35 particles with the Yukawa repulsion exp(−2r)/r in a periodic 2D cell

35 identical classical particles lie in a periodic cell of area 35, which is a square. They and their images interact by v(r) = exp(−2r)/r. Enclose e₀, the least value of the energy per particle e.

Bounds, including those on the frustration, are rounded outwards (lower ones down, upper ones up). Gaps come from the printed bounds.

The edges are 5.916, 5.916, and the wave exp(2πik·x) with indices (n₁ n₂) has k² = q/35, where q = n₁² + n₂². Take Ewald's split v = s + w with s = ∫ exp(−τr²) exp(−1/τ) dτ/√(πτ) over τ > π, and let a hat denote the Fourier transform. Then e = b + ½ Σ s(r) + ½ Σ m ŵ(k). The first sum is over a particle's partners and images, averaged over particles, and the second over k ≠ 0, with m = |Σ exp(2πik·x)|²/1225. The constant is b = [ŵ(0) − w(0)]/2 = 0.36505. Both sums are nonnegative, so e₀ ≥ 0.3650.

A Bravais lattice fits if its reciprocal basis has integer indices with determinant ±35. The best found are:
basis | q | first three r (partners) | ½ Σ s | ½ Σ m ŵ | e, at most
(1 6) (6 1) | 37, 37 | 1.028 (4), 1.195 (2), 1.673 (2) | 0.016724 | 0.014539 | 0.39632
(3 −5) (4 5) | 34, 41 | 0.986 (2), 1.082 (2), 1.183 (2) | 0.017308 | 0.015003 | 0.39737
(2 −5) (7 0) | 29, 49 | 0.91 (2), 1.183 (2), 1.195 (2) | 0.0230 | 0.0195 | 0.4076
(1 5) (7 0) | 26, 49 | 0.862 (2), 1.183 (2), 1.32 (2) | 0.0305 | 0.0254 | 0.4210
None of 304 numerical descents beats the first.

Following Delsarte and Yudin, move a function g(x) = Σ g_k cos(2πk·x)/35 from the first sum to the second. Both stay nonnegative if g lies below s summed over images and g_k ≥ −ŵ(k), and the bound rises by [g₀ − g(0)]/2. Linear programs find g, and Taylor bounds on boxes prove the inequality. Gaps are relative to the 0.0313 between b and the upper bound. Unused waves have g_k = 0, so their ½ Σ m ŵ is dropped, which is listed for the best trial on the same scale. The relaxed (dual) optimum can give an unused wave an impossible m ≤ −0.002, and the first with k² < 5.5 is named.
q up to | waves | lower bound | gap | dropped | violated | seconds
10 | 36 | 0.3677 | 91% | 46% | m(3 2) = −0.53 | 0.1
20 | 68 | 0.3772 | 61% | 46% | m(4 3) = −0.24 | 0.2
37 | 120 | 0.3799 | 52% | 5.0% | m(5 5) = −0.053 | 0.3
74 | 240 | 0.39360 | 8.7% | under 0.1% | m(8 4) = −0.023 | 0.3
117 | 372 | 0.39392 | 7.7% | under 0.1% | m(11 0) = −0.011 | 0.5
173 | 552 | 0.39394 | 7.6% | under 0.1% | m(13 3) = −0.039 | 0.6
So 0.39394 ≤ e₀ ≤ 0.39632.

Some waves of the best certificate, with m averaged over those related by symmetry (uncertified; 0 means zero within the solvers' tolerance):
indices | number | q | k | ŵ | ŵ + g_k | m, relaxed | m, trial
(1 0) | 4 | 1 | 0.169 | 1.02 | 1.07 | 0 | 0
(1 1) | 4 | 2 | 0.239 | 0.800 | 0.845 | 0 | 0
(2 0) | 4 | 4 | 0.338 | 0.526 | 0.558 | 0 | 0
(4 2) | 8 | 20 | 0.756 | 0.0485 | 0.0377 | 0 | 0
(4 3) | 8 | 25 | 0.845 | 0.0261 | 0.0149 | 0 | 0
(5 0) | 4 | 25 | 0.845 | 0.0261 | 0.0147 | 0 | 0
(5 1) | 8 | 26 | 0.862 | 0.0232 | 0.0120 | 0 | 0
(5 2) | 8 | 29 | 0.910 | 0.0162 | 0.00631 | 0 | 0
(4 4) | 4 | 32 | 0.956 | 0.0114 | 0.0026 | 0 | 0
(5 3) | 8 | 34 | 0.986 | 0.00910 | 0.0014 | 0 | 0
(6 0) | 4 | 36 | 1.014 | 0.00725 | 1.8×10⁻⁵ | 0 | 0
(6 1) | 8 | 37 | 1.028 | 0.00648 | 0 | 0.14 | 0.50
(6 2) | 8 | 40 | 1.069 | 0.00464 | 0 | 0.27 | 0
(5 4) | 8 | 41 | 1.082 | 0.00415 | 0 | 0.24 | 0
(6 3) | 8 | 45 | 1.134 | 0.00268 | 0 | 0.070 | 0
(7 0) | 4 | 49 | 1.183 | 0.00174 | 0 | 0.096 | 0
(5 5) | 4 | 50 | 1.195 | 0.00156 | 0.00030 | 0 | 0.50
(7 1) | 8 | 50 | 1.195 | 0.00156 | 0.00012 | 0 | 0
(6 4) | 8 | 52 | 1.219 | 0.00126 | 0.00062 | 0 | 0
(7 2) | 8 | 53 | 1.231 | 0.00113 | 0.00040 | 0 | 0
Over all waves, and from unrounded values, the trial's ½ Σ (ŵ + g_k) m is 24% of the gap, with 13% from (5 5), and its pairs' s − g is the rest.

The infinite triangular crystal has e = 0.393543. This cell provably frustrates it, by between 0.00039 and 0.0028 per particle.